The 4dπ level of C⁵⁺ beside an antiproton at R = 1.2 bohr

An electron in ℝ³ has H = −½Δ − 6/r_A + 1/r_B in atomic units, with A and B fixed 1.2 apart. In ξ = (r_A+r_B)/1.2 and η = (r_B−r_A)/1.2, 4dπ has axial angular momentum m = 1, one node in ξ and one node in η. We enclose the 4dπ eigenvalue E.

Bounds are rounded outwards (lower ones down, upper ones up). Gaps and percentages come from the printed numbers, unless stated otherwise.

At R = 0 the level is the 4d state of charge 5, at −25/32. At large R, 4dπ becomes A's n = 4 parabolic state with n₁ = 1, n₂ = 1, at −9/8.

With E = −(25/18)p², 2r_Ar_B(H−E) splits into
X = −∂(ξ²−1)∂ + 1/(ξ²−1) + p²(ξ²−1) − 6ξ on ξ > 1 and Y = −∂(1−η²)∂ + 1/(1−η²) + p²(1−η²) − 8.4η on |η| < 1.
Let α be X's second eigenvalue, and β Y's second. Both grow with p, and they cancel at the p of 4dπ. So any p and λ with α ≥ λ ≥ −β prove E ≥ −(25/18)p², and the reverse inequalities prove the reverse.

For a lower bound take p = 0.755 and λ = −6.42, and put ν = 6/2p = 600/151 and x = 1.51(ξ−1). Expand in Laguerre functions, f = √x e^(−x/2) Σ cₖLₖ⁽¹⁾(x), whose squared norms go as the binomials C(k+1,1). X is the diagonal 3.02(k+1) − ν(ν−1) − 6, plus D†D with D = x d/dx + x/2 − 449/151, minus 0.755/(x+3.02). D†D is a sum of squares that link neighbouring k. The last term is −1/4 plus more squares, since f²x/(x+3.02) is the minimum of (f−d)² + xd²/3.02 over a second series d with coefficients dₖ. Dropping the squares that reach k ≥ 3 can only lower X + 6.42. It leaves a diagonal tail ≥ 0.434 and this form, exact in the proof and rounded here:
−8.625c₀² − 11.21c₁² − 7.756c₂² + (2.474c₀ + 2c₁)² + 2(1.474c₁ + 3c₂)² + 0.25(c₀ − d₀)² + 0.5(c₁ − d₁)² + 0.75(c₂ − d₂)² + 0.1656(d₀ − d₁)² + 0.4967(d₁ − d₂)².
Gaussian elimination, here and below on the exact form, gives the pivots 0.416 (d₀), −2.41 (c₀), 1.10 (d₁), 7.35 (c₁), 1.01 (d₂), 0.221 (c₂). Each negative one counts an eigenvalue under λ, and with one negative pivot, α ≥ −6.42.

On series Σ (2l+1)uₗPₗ⁽¹⁾(η) of associated Legendre functions, Y − 6.42 has the form Σ C(l+1,2)[(2l+1)(l²+l−14.82)uₗ² + 8.4(l+2)(uₗ−uₗ₊₁)² + 0.570025(l+2)(l+3)(uₗ−uₗ₊₂)²/(2l+3)]. Dropping the squares that reach l ≥ 6 leaves a tail ≥ 27.18 and this symmetric 5×5 band matrix:
l | diagonal | to l+1 | to l+2 | pivot
1 | −11.89 | −25.2 | −1.368 | −11.9
2 | −1.414 | −100.8 | −4.886 | 52.0
3 | 247.1 | −252 | −11.40 | 62.9
4 | 1227 | −504 | – | 142
5 | 3020 | – | – | 882
With one negative pivot, β ≥ 6.42 and E ≥ −(25/18)(0.755)² ≥ −0.792.

For an upper bound keep every square, but set the coefficients with k ≥ 3 or l ≥ 6 to zero, which can only raise α and β. At p = 0.75, λ = −6.45 and ν = 4, X + 6.45 gives
−8.8c₀² − 11.6c₁² − 8.4c₂² + (2.5c₀ + 2c₁)² + 2(1.5c₁ + 3c₂)² + 3(0.5c₂)² + 0.25(c₀ − d₀)² + 0.5(c₁ − d₁)² + 0.75(c₂ − d₂)² + 0.1667(d₀ − d₁)² + 0.5(d₁ − d₂)² + d₂²,
with pivots 0.417 (d₀), −2.45 (c₀), 1.10 (d₁), 7.16 (c₁), 2.01 (d₂), −0.281 (c₂), so α < −6.45. Y − 6.45 gives Σ C(l+1,2)[(2l+1)(l²+l−14.85)uₗ² + 8.4(l+2)(uₗ−uₗ₊₁)² + 0.5625(l+2)(l+3)(uₗ−uₗ₊₂)²/(2l+3)]:
l | diagonal | to l+1 | to l+2 | pivot
1 | −12 | −25.2 | −1.35 | −12.0
2 | −1.929 | −100.8 | −4.821 | 51.0
3 | 245.7 | −252 | −11.25 | 57.6
4 | 1246 | −504 | – | 61.1
5 | 3933 | – | – | −1106
With 2 negative pivots, β < 6.45 and E < −0.781.

Keeping N Laguerre and L Legendre terms, and tuning p, gives these bounds on E. The spreads are the distances between the two bounds on α, and on β, at the true p.
N | L | α spread | β spread | lower | upper | gap/(−E) | time
0 | 0 | – | – | −2.70 | none | – | 6 ms
3 | 3 | 0.06 | 2 | −0.961 | −0.757 | 26% | 8 ms
3 | 5 | 0.06 | 0.02 | −0.7893 | −0.7833 | 0.76% | 7 ms
4 | 7 | 0.001 | 6×10⁻⁶ | −0.787643 | −0.787549 | 0.012% | 8 ms
5 | 7 | 0.0001 | 6×10⁻⁶ | −0.7876219 | −0.7876144 | 0.00095% | 7 ms
6 | 7 | 1×10⁻⁵ | 6×10⁻⁶ | −0.7876201 | −0.7876187 | 0.00018% | 7 ms
8 | 9 | 4×10⁻⁷ | 4×10⁻¹⁰ | −0.787619348 | −0.787619315 | 4.2×10⁻⁶% | 8 ms
The first row, with no squares, solves 8p + 3/p − 9/p² = 8.65. With long cuts but one whole group of squares omitted, the bound is −1.92 without 8.4(1−η) (144% too low), −1.14 without D†D (45% too low), −0.819 without p²(1−η²) (4.0% too low) and −0.7959 without the differences of the dₖ (1.1% too low).

Uncertified, the eigenfunctions of X and Y for 4dπ have ⟨ξ⟩ = 3.633, ⟨ξ²⟩ = 19.55, ⟨η⟩ = 0.078 and ⟨η²⟩ = 0.290. So ⟨1/r_A⟩ = (5/3)(3.633 + 0.078)/(19.55 − 0.290) = 0.321, ⟨1/r_B⟩ = (5/3)(3.633 − 0.078)/(19.55 − 0.290) = 0.308. Their unrounded values give ⟨−½Δ⟩ = 0.831 and, by the virial theorem, dE/dR = −0.036.

Stretching the pair in 4dπ, cuts that reach a gap of 0.01% before rounding give:
R | p | N | L | E
0.6 | 0.37 | 6 | 5 | [−0.77745, −0.77742]
1.2 | 0.75 | 5 | 6 | [−0.78765, −0.78761]
2 | 1.3 | 4 | 7 | [−0.82734, −0.82727]
3 | 2.0 | 4 | 8 | [−0.87871, −0.87864]
5 | 3.4 | 3 | 10 | [−0.94974, −0.94969]
10 | 7.2 | 3 | 13 | [−1.0285, −1.0284]